Casimir bounds for a Heisenberg magnet on a tree of eight sites

Site i has spin sᵢ and spin vector Sᵢ (ħ = 1). Enclose the lowest eigenvalue E₀ of
  (a) H = 2S₁·S₂ + S₂·S₃ + S₃·S₄ + 2S₃·S₅ + 2S₅·S₆ + S₆·S₇ + S₇·S₈, with spin 3/2 on sites 1, 2 and 6; 2 on sites 3, 5 and 8; 1 on sites 4 and 7
  (b) H = S₁·S₂ + 2S₂·S₃ + S₃·S₄ + S₃·S₅ + S₅·S₆ + S₆·S₇ + S₇·S₈, with all spins 3/2
  (c) H = S₁·S₂ + S₂·S₃ + S₃·S₄ + S₃·S₅ + S₅·S₆ + S₆·S₇ + S₇·S₈, with spin 5/2 on sites 1 and 3; 1/2 on sites 2, 4, 5, 6, 7 and 8
  (d) H = S₁·S₂ + S₂·S₃ + S₃·S₄ + S₃·S₅ + S₅·S₆ + S₆·S₇ + S₇·S₈, with all spins 1

Bounds are rounded outwards (lower ones down, upper ones up). Percentages come from the rounded numbers as printed.

(a) Giving each term its own lowest eigenvalue, E₀ ≥ −83/2. Larger blocks can do better, and the addition of angular momenta solves some of them.

If the spins of two groups of sites add up to p ≥ q, the scalar product of their spin vectors is at least −q(p + 1). Allowing stars (a site with some of its neighbours), write H as the sum of the left sides in
  S₁·S₂ ≥ −(3/2)·(5/2) = −15/4
  S₃·S₄ ≥ −1·3 = −3
  S₂·(S₁ + S₃) ≥ −(3/2)·(9/2) = −27/4
  2S₅·(S₃ + S₆) ≥ −2·2·(9/2) = −18
  S₇·(S₆ + S₈) ≥ −1·(9/2) = −9/2
The shared terms add up: 1 + 1 = 2 for S₁·S₂. So E₀ ≥ −36.

For an upper bound, take the state with
  S₃ + S₆ (spin 7/2) and S₄ + S₅ (spin 3) coupled to spin 1/2 up, with scalar product −27/2 and ⟨S₃ᶻ⟩ = 6/7, ⟨S₄ᶻ⟩ = −1/3, ⟨S₅ᶻ⟩ = −2/3, ⟨S₆ᶻ⟩ = 9/14
  S₈ and S₇ coupled to spin 1 up, with scalar product −3 and ⟨S₇ᶻ⟩ = −1/2, ⟨S₈ᶻ⟩ = 3/2
  the singlet S₁·S₂ = −15/4
In a group of sites at its largest spin p, Sᵢ acts as sᵢ/p times the group's spin, and an inner bond gives sᵢsⱼ. The moments follow from a rule: if spins p and q are coupled to total spin S with Sᶻ = S, the first has the mean z component [S(S+1) + p(p+1) − q(q+1)]/(2S + 2). A bond between separate factors of the state gives ⟨Sᵢᶻ⟩⟨Sⱼᶻ⟩. This gives ⟨H⟩ = 2·(−15/4) − 18/7 + 2·(−36/7) + 2·(−27/7) + (9/14)·(−1/2) − 3 = −879/28 ≤ −31.3928.

Hence −36 ≤ E₀ ≤ −31.3928, a gap of 15% of the trial energy's depth below the spectrum's mean (at 0).

(b) Term by term, E₀ ≥ −30.

Allowing stars, write H as the sum of the left sides in
  S₅·S₆ ≥ −15/4
  S₂·(S₁ + S₃) ≥ −(3/2)·4 = −6
  S₃·(S₂ + S₄ + S₅) ≥ −(3/2)·(11/2) = −33/4
  S₇·(S₆ + S₈) ≥ −6
Here 1 + 1 = 2 for S₂·S₃. So E₀ ≥ −24.

For an upper bound, take the state with
  S₁ + S₃ (spin 3) and S₂ + S₄ + S₅ (spin 9/2) coupled to spin 3/2 up, with scalar product −33/2 and ⟨S₁ᶻ⟩ = ⟨S₃ᶻ⟩ = −9/10, ⟨S₂ᶻ⟩ = ⟨S₄ᶻ⟩ = ⟨S₅ᶻ⟩ = 11/10
  S₇ and S₆ + S₈ (spin 3) coupled to spin 3/2 down, with scalar product −6 and ⟨S₆ᶻ⟩ = ⟨S₈ᶻ⟩ = −6/5, ⟨S₇ᶻ⟩ = 9/10
This gives ⟨H⟩ = −11/4 + 2·(−11/4) − 11/4 − 11/4 + (11/10)·(−6/5) − 3 − 3 = −21.07.

Hence −24 ≤ E₀ ≤ −21.07, a gap of 14% of the trial energy's depth below the spectrum's mean (at 0).

(c) Term by term, E₀ ≥ −37/4.

Allowing stars, write H as the sum of the left sides in
  S₃·S₄ ≥ −(1/2)·(7/2) = −7/4
  S₂·(S₁ + S₃) ≥ −(1/2)·6 = −3
  S₅·(S₃ + S₆) ≥ −(1/2)·4 = −2
  S₇·(S₆ + S₈) ≥ −(1/2)·2 = −1
So E₀ ≥ −31/4 = −7.75.

For an upper bound, take the state with
  S₁ + S₃ (spin 5) and S₂ + S₄ + S₅ (spin 3/2) coupled to spin 7/2 up, with scalar product −9 and ⟨S₁ᶻ⟩ = ⟨S₃ᶻ⟩ = 7/3, ⟨S₂ᶻ⟩ = ⟨S₄ᶻ⟩ = ⟨S₅ᶻ⟩ = −7/18
  S₆ + S₈ (spin 1) and S₇ coupled to spin 1/2 up, with scalar product −1 and ⟨S₆ᶻ⟩ = ⟨S₈ᶻ⟩ = 1/3, ⟨S₇ᶻ⟩ = −1/6
This gives ⟨H⟩ = −3/2 − 3/2 − 3/2 − 3/2 + (−7/18)·(1/3) − 1/2 − 1/2 = −385/54 ≤ −7.1296.

Hence −7.75 ≤ E₀ ≤ −7.1296, a gap of 8.7% of the trial energy's depth below the spectrum's mean (at 0). Numerically (uncertified) E₀ ≈ −7.6037, so the upper bound has 76% of the slack.

(d) Term by term, E₀ ≥ −14.

Allowing stars, write H as the sum of the left sides in
  S₁·S₂ ≥ −1·2 = −2
  S₅·S₆ ≥ −2
  S₃·(S₂ + S₄ + S₅) ≥ −1·4 = −4
  S₇·(S₆ + S₈) ≥ −1·3 = −3
So E₀ ≥ −11.

For an upper bound, take the state with
  S₄ + S₅ (spin 2) and S₃ coupled to spin 1 down, with scalar product −3 and ⟨S₃ᶻ⟩ = 1/2, ⟨S₄ᶻ⟩ = ⟨S₅ᶻ⟩ = −3/4
  S₆ + S₈ (spin 2) and S₇ coupled to spin 1 up, with scalar product −3 and ⟨S₆ᶻ⟩ = ⟨S₈ᶻ⟩ = 3/4, ⟨S₇ᶻ⟩ = −1/2
  the singlet S₁·S₂ = −2
This gives ⟨H⟩ = −2 − 3/2 − 3/2 + (−3/4)·(3/4) − 3/2 − 3/2 = −137/16 = −8.5625.

Hence −11 ≤ E₀ ≤ −8.5625, a gap of 28% of the trial energy's depth below the spectrum's mean (at 0). Numerically E₀ ≈ −9.9708, so the upper bound has 58% of the slack.